Cutting planes from counting electrons and coupling spins: 7 electrons in 5 orbitals of Cl···H···Cl with H 1.39 Å from Cl2 and 1.67 Å from Cl3

The reacting complex Cl···H···Cl, with H 1.39 Å from Cl2 and 1.67 Å from Cl3, in a straight line. It lies along z. We keep 7 electrons in 5 localized ROHF/cc-pVDZ orbitals of the doublet, and freeze the other 28. Filled in the mean field: 1 = σ(H–Cl2), 2 = px(Cl2), 3 = py(Cl2). Half filled: 4 = pz(Cl2) + pz(Cl3). Empty: 5 = σ*(H–Cl2).

H = Σ h_pq E_pq + ½ Σ (pq|rs)(E_pq E_rs − δ_qr E_ps), where E_pq = a_p†a_q + b_p†b_q, and a and b annihilate up and down electrons. Our bounds are for this finite model, defined by these rounded integrals, with h_pq = h_qp, (pq|rs) = (qp|rs) = (rs|pq) and all others zero. All energies are in millihartree.
h11 = −3228, h22 = −2920, h33 = −2920, h44 = −1999, h55 = −2380, h14 = −309, h15 = 103, h45 = 348
(11|11) = 583, (11|22) = 407, (11|33) = 407, (11|44) = 315, (11|55) = 538, (22|22) = 526, (22|33) = 468, (22|44) = 221, (22|55) = 380, (33|33) = 526, (33|44) = 221, (33|55) = 380, (44|44) = 466, (44|55) = 330, (55|55) = 544
(12|12) = 24, (13|13) = 24, (14|14) = 59, (15|15) = 130, (23|23) = 29, (24|24) = 5, (25|25) = 17, (34|34) = 5, (35|35) = 17, (45|45) = 47
(11|14) = 64, (11|15) = 64, (11|45) = −51, (22|14) = 82, (22|15) = −62, (22|45) = −73, (33|14) = 82, (33|15) = −62, (33|45) = −73, (44|14) = −64, (44|15) = 26, (44|45) = 62, (55|14) = 34, (55|15) = 92, (55|45) = −39
(12|24) = 9, (12|25) = −16, (13|34) = 9, (13|35) = −16, (14|15) = −32, (14|45) = −42, (15|45) = 17, (24|25) = −7, (34|35) = −7

How far can a lower bound on the energy E of the lowest doublet be raised by linear inequalities that can be derived by hand, with no new matrix conditions? The variational 2-RDM (two-electron reduced density matrix) lower bound, or bootstrap, is a semidefinite program. Its unknowns are the one- and two-body moments (expectation values), and it minimizes ⟨H⟩ under conditions that the true state meets. The moments that it finds, the minimizer, need not be those of any state. They can be taken real, and averaged over spin rotations and the changes of orbitals' signs that leave H unchanged. For an open shell, averaging over rotations makes the program smaller but the bound weaker. We start with the sum rules ⟨N⟩ = 7, ⟨E_pq N⟩ = 7⟨E_pq⟩ and ⟨S²⟩ = ¾, and with ⟨O†O⟩ ≥ 0 for every O that removes two electrons (the P condition), adds two (Q) or moves one (G). At each step we try several further conditions, and keep the cheapest that gains at least half as much as the best.

For orbital 1, say, n1 = E11, m1 = 2 − n1, q1 = n1 − 1, S1 is its spin, and z1, s1 and d1 project on zero, single and double occupation. A configuration lists the number of electrons in each orbital. The upper bound comes from a trial state, here the lowest doublet eigenvector, at −12098.536. Its main configurations, with their weights rounded down, are 22210 98.3%, 02212 0.78%, 12211 0.64%, 02221 0.08%, 12220 0.05%, 12202 0.02%. Numbers are computed in floating point unless they are called proved. Proved bounds are rounded outwards. Unproved energies and gains can be off by 1 in their last digit, as we round them so that they add up. Working uses the printed numbers, an expectation value given without working uses the unrounded moments, and a 0 may be a small number rounded.

Step 1. P, Q and G give −12099.917, which leaves a gap of 1.381. We show a few of the moments, rounded, in units of 10⁻⁴. We mostly pick ones that differ a lot from the trial state's, or that a test below depends on.
moment | meaning | trial state | minimizer
d5 | σ*(H–Cl2) doubly occupied | 84 | 124
q4 | excess electrons in orbital 4 | 13 | 44
S1·S4 | spin correlation of σ(H–Cl2) and orbital 4 | −25 | 3
S1·S5 | spin correlation of σ(H–Cl2) and σ*(H–Cl2) | 15 | 11
S4·S5 | spin correlation of orbital 4 and σ*(H–Cl2) | −39 | −35
E51 | an electron from σ(H–Cl2) to σ*(H–Cl2) | 121 | 130
E51² | a pair from σ(H–Cl2) to σ*(H–Cl2) | −1759 | −1903
Against the trial state, the minimizer changes the terms of H that move no electrons by +2.06. Among the others, it saves most on moving a pair from σ(H–Cl2) to σ*(H–Cl2) (−1.87), then an electron from σ(H–Cl2) to σ*(H–Cl2) (−1.02).

To find the numbered tests, we scan thousands of simple inequalities at the minimizer, and pick a few that it breaks, favouring short ones with a large estimated gain.

(1) Let F be the part of H on σ(H–Cl2), orbital 4 and σ*(H–Cl2), with the mean field of electrons outside (2 in orbital 2, 2 in orbital 3), which makes h11 = −1648, h44 = −1125, h55 = −894, h14 = 1, h15 = −113 and h45 = 70.
Diagonalizing it for each number of electrons and spin that can occur there, and rounding down to eighths, shows that F is at least: (0, 0) 0, (1, ½) −1664.875, (2, 0) −2757.625, (2, 1) −2526, (3, ½) −3284.125, (3, 3/2) −2720, (4, 0) −3383.875, (4, 1) −2943.125, (5, ½) −2715.5, (6, 0) −1481.
With X = n1 + n4 + n5 − 3 and T = S1 + S4 + S5, it follows that F ≥ L = −3394.375 − 263 X + 273 X² + 147 T². This is a subsystem constraint.
As plain numbers, the minimizer has ⟨F⟩ = −3284.86, ⟨X⟩ = 0.0037, ⟨X²⟩ = 0.0057 and ⟨T²⟩ = 0.7481, so ⟨F − L⟩ = −3284.86 + 3394.375 + 263(0.0037) − 273(0.0057) − 147(0.7481) ≈ −1.04, which is impossible. The trial state gives 0.26. Mixing in 1.04/1.3 ≈ 80% of the trial state would repair it, so alone it can close at most that much of the gap.

(2) The spin of σ(H–Cl2) can couple to σ*(H–Cl2) only while that holds one electron, and S1·S5 is −¾ in a singlet and ¼ in a triplet. So S1·S5 ≤ ¼ s5.
⟨¼ s5 − S1·S5⟩ = ¼(11) − 11 = −8.25, which is impossible. The trial state gives 3.5. So alone it can close at most 8.25/11.75 ≈ 70% of the gap.

(3) W = S4·S5 − 2 S1·S5 vanishes unless σ*(H–Cl2) has an unpaired electron. If only orbital 4 has one too, W ≥ −¾, and if only 1 has, W ≥ −½. If both have, W is −¼ in the quartet and ¼ ± ½√7 in the doublets. So, rounding down, W ≥ −(9/8) s5.
⟨(9/8) s5 + S4·S5 − 2 S1·S5⟩ = (9/8)(11) + (−35) − 2(11) ≈ −45, which is impossible. The trial state gives 15.2. So alone it can close at most 45/60.2 ≈ 75% of the gap.

A condition's cost is its number of Lagrange multipliers: one for an equation or inequality, and r(r + 1)/2 for each spin block with r rows, which makes 1000 for P, Q and G. Its gain is the rise in the bound when we add it and solve again.
condition | cost | gain
(1) alone | 1 | 0.355
(2) alone | 1 | 0.207
(3) alone | 1 | 0.296
(1), (2) and (3) | 3 | 0.609
(2) for every choice of orbitals | 20 | 0.207
(3) for every choice of orbitals | 60 | 0.296
We keep (1) alone, and the gap falls to 1.026.

Step 2.
moment | meaning | trial state | minimizer
d5 | σ*(H–Cl2) doubly occupied | 84 | 130
S1·S4 | spin correlation of σ(H–Cl2) and orbital 4 | −25 | −3
S2·S4 | spin correlation of px(Cl2) and orbital 4 | 0 | 3
E51² | a pair from σ(H–Cl2) to σ*(H–Cl2) | −1759 | −1889
E54² | a pair from orbital 4 to σ*(H–Cl2) | 7 | −62

(4) An odd number of electrons in orbital 4 leaves a net spin. With Y = q4 and T = S4 + 2 S5, Y + 2Tz is odd, so its square is at least 1, and averaging over rotations gives 3Y² + 4T² ≥ 3.
⟨Y²⟩ = ⟨1 − s4⟩ = 10000 − 9948 = 52
⟨T²⟩ = ⟨¾ s4 + 3 s5 + 4 S4·S5⟩ = ¾(9948) + 3(14) + 4(−55) = 7283
⟨3Y² + 4T² − 3⟩ = 3(52) + 4(7283) − 30000 = −712, which is impossible. The trial state gives 280. So alone it can close at most 712/992 ≈ 72% of the gap.

(5) Let T = S2 + S3, the spin of px(Cl2) and py(Cl2), and R = S − T. They must couple to spin ½, so T·S = ½(S² + T² − R²) is 0 if T² = 0, and otherwise has these ranges: T² = ¾, −¼ to ¾; T² = 2, −½ to 1. So T² − T·S ≥ 0.
⟨T·R⟩ = ⟨S1·S2 + S2·S4 + S2·S5 + S1·S3 + S3·S4 + S3·S5⟩ = 3 + 3 + 3 + 3 + 3 + 3 = 18
With T·S = T² + T·R, ⟨T² − T·S⟩ = ⟨−T·R⟩ = −18, which is impossible. The trial state gives 0.

(6) An orbital that is empty or doubly occupied acts as a spin ½ (Anderson's pseudospin), which adding a pair flips. W = ¼[(n4 − 1)(n5 − 1) − (E45² + E54²)] is a product of the pseudospins of orbital 4 and σ*(H–Cl2). It is ¼ or −¾ if neither is singly occupied, and otherwise 0. So W ≤ ¼(1 − s4).
⟨¼(1 − s4) − W⟩ = ⟨¼ + ¼ q4 − ¼ s4 − ¼ q4n5 + ½ E54²⟩ = 2500 + ¼(48) − ¼(9948) − ¼(−2) + ½(−62) = −5.5, which is impossible. The trial state gives 10.1. So alone it can close at most 5.5/15.6 ≈ 35% of the gap.

condition | cost | gain
(4) alone | 1 | 0.206
(5) alone | 1 | 0.304
(6) alone | 1 | 0.017
(3) alone | 1 | 0.254
(4), (5) and (6) | 3 | 0.366
(5) for every choice of orbitals | 10 | 0.397
(4) for every choice of orbitals | 20 | 0.206
(6) for every choice of orbitals | 20 | 0.017
(3) for every choice of orbitals | 60 | 0.254
We keep (5) alone, and the gap falls to 0.722.

Step 3.
moment | meaning | trial state | minimizer
d5 | σ*(H–Cl2) doubly occupied | 84 | 126
S1·S4 | spin correlation of σ(H–Cl2) and orbital 4 | −25 | 4
S1·S5 | spin correlation of σ(H–Cl2) and σ*(H–Cl2) | 15 | 16
E51 | an electron from σ(H–Cl2) to σ*(H–Cl2) | 121 | 166
E51² | a pair from σ(H–Cl2) to σ*(H–Cl2) | −1759 | −1905

(7) The spin of σ*(H–Cl2) can't pair fully with py(Cl2) and orbital 4 at once. They have spin j ≤ 1, and its product with a spin ½ is at least −(j + 1)/2. So S5·(S3 + S4) ≥ −s5.
⟨s5 + S3·S5 + S4·S5⟩ = 16 + 0 + (−37) = −21, which is impossible. The trial state gives 36. So alone it can close at most 21/57 ≈ 37% of the gap.

(8) An odd number of electrons in px(Cl2) and orbital 4 leaves a net spin. With Y = m2 − q4 and T = S2 − S4 − 2 S5, Y + 2Tz is odd, so 3Y² + 4T² ≥ 3.
⟨Y²⟩ = ⟨1 + m2 + 2 z2 − s4 − 2 m2q4⟩ = 10000 + 16 + 2(5) − 9957 − 2(1) = 67
⟨T²⟩ = ⟨¾ s2 + ¾ s4 + 3 s5 − 2 S2·S4 − 4 S2·S5 + 4 S4·S5⟩ = ¾(6) + ¾(9957) + 3(16) − 2(0) − 4(0) + 4(−37) ≈ 7372
⟨3Y² + 4T² − 3⟩ = 3(67) + 4(7372) − 30000 = −311, which is impossible. The trial state gives 298. So alone it can close at most 311/609 ≈ 51% of the gap.

(9) While σ(H–Cl2) holds one electron, the other orbitals have spin 0 or 1, to make ½ in all. Then S1·S = ½(S² + S1² − (S − S1)²) is ¾ or −¼. So S1·S ≤ ¾ s1.
⟨S1·S⟩ = ⟨¾ s1 + S1·S2 + S1·S3 + S1·S4 + S1·S5⟩ = ¾(61) + 0 + 0 + 4 + 16 ≈ 66
⟨¾ s1 − S1·S⟩ = ¾(61) − 66 = −20.25, which is impossible. The trial state gives 9.8. So alone it can close at most 20.25/30.05 ≈ 67% of the gap.

A triangle inequality says that the probabilities of an occupation pattern on three spin orbitals and of its opposite have a nonnegative sum.
condition | cost | gain
(7) alone | 1 | 0.032
(8) alone | 1 | 0.033
(9) alone | 1 | 0.085
(3) alone | 1 | 0.108
(7), (8) and (9) | 3 | 0.088
(9) for every choice of orbitals | 5 | 0.085
(7) for every choice of orbitals | 30 | 0.032
(8) for every choice of orbitals | 60 | 0.041
(3) for every choice of orbitals | 60 | 0.108
all triangle inequalities | 240 | 0.062
We keep (3) alone, and the gap falls to 0.614.

In one more step we solve with 9 conditions, but the one that we would keep narrows the gap by under 1%. We stop without it.

Erdahl's T1 condition is ⟨O†O + OO†⟩ ≥ 0 for any sum O of products of three annihilators. The three-body terms cancel. T2 is like T1, but for products of a creator followed by two annihilators. T2′ extends T2 by letting each of its two squares add its own single annihilators, on any of the same orbitals, to O.
These three additions cost 3, and close 56% of the gap. Leaving out each addition in turn would lose 0.464, 0.158 and 0.108. For comparison, P, Q and G would leave 0.165 with all of T1 at a cost of 875, or 0.000 with all of T2′ at a cost of 10455. On top of all of T2′, our inequalities would add next to nothing.

For the member of the multiplet with Sz = S, which S₊ annihilates, instead of the average over rotations, P, Q and G alone would cost 2795 and leave an energy gap of 0.000.

For the conditions that we kept, the Lagrange multipliers write H as a constant plus terms with nonnegative expectation values (a sum-of-squares certificate, too long to print). Rounding them and the trial state, checking in exact arithmetic and rounding the result outwards proves −12099.151 ≤ E ≤ −12098.536.
Evaluating the certificate in the trial state shows where the remaining gap is, rounded so as to add up: 0.004 in P, 0.188 in Q, 0.199 in G, 0.179 in (1) and 0.044 in (3). The other condition has under 0.001.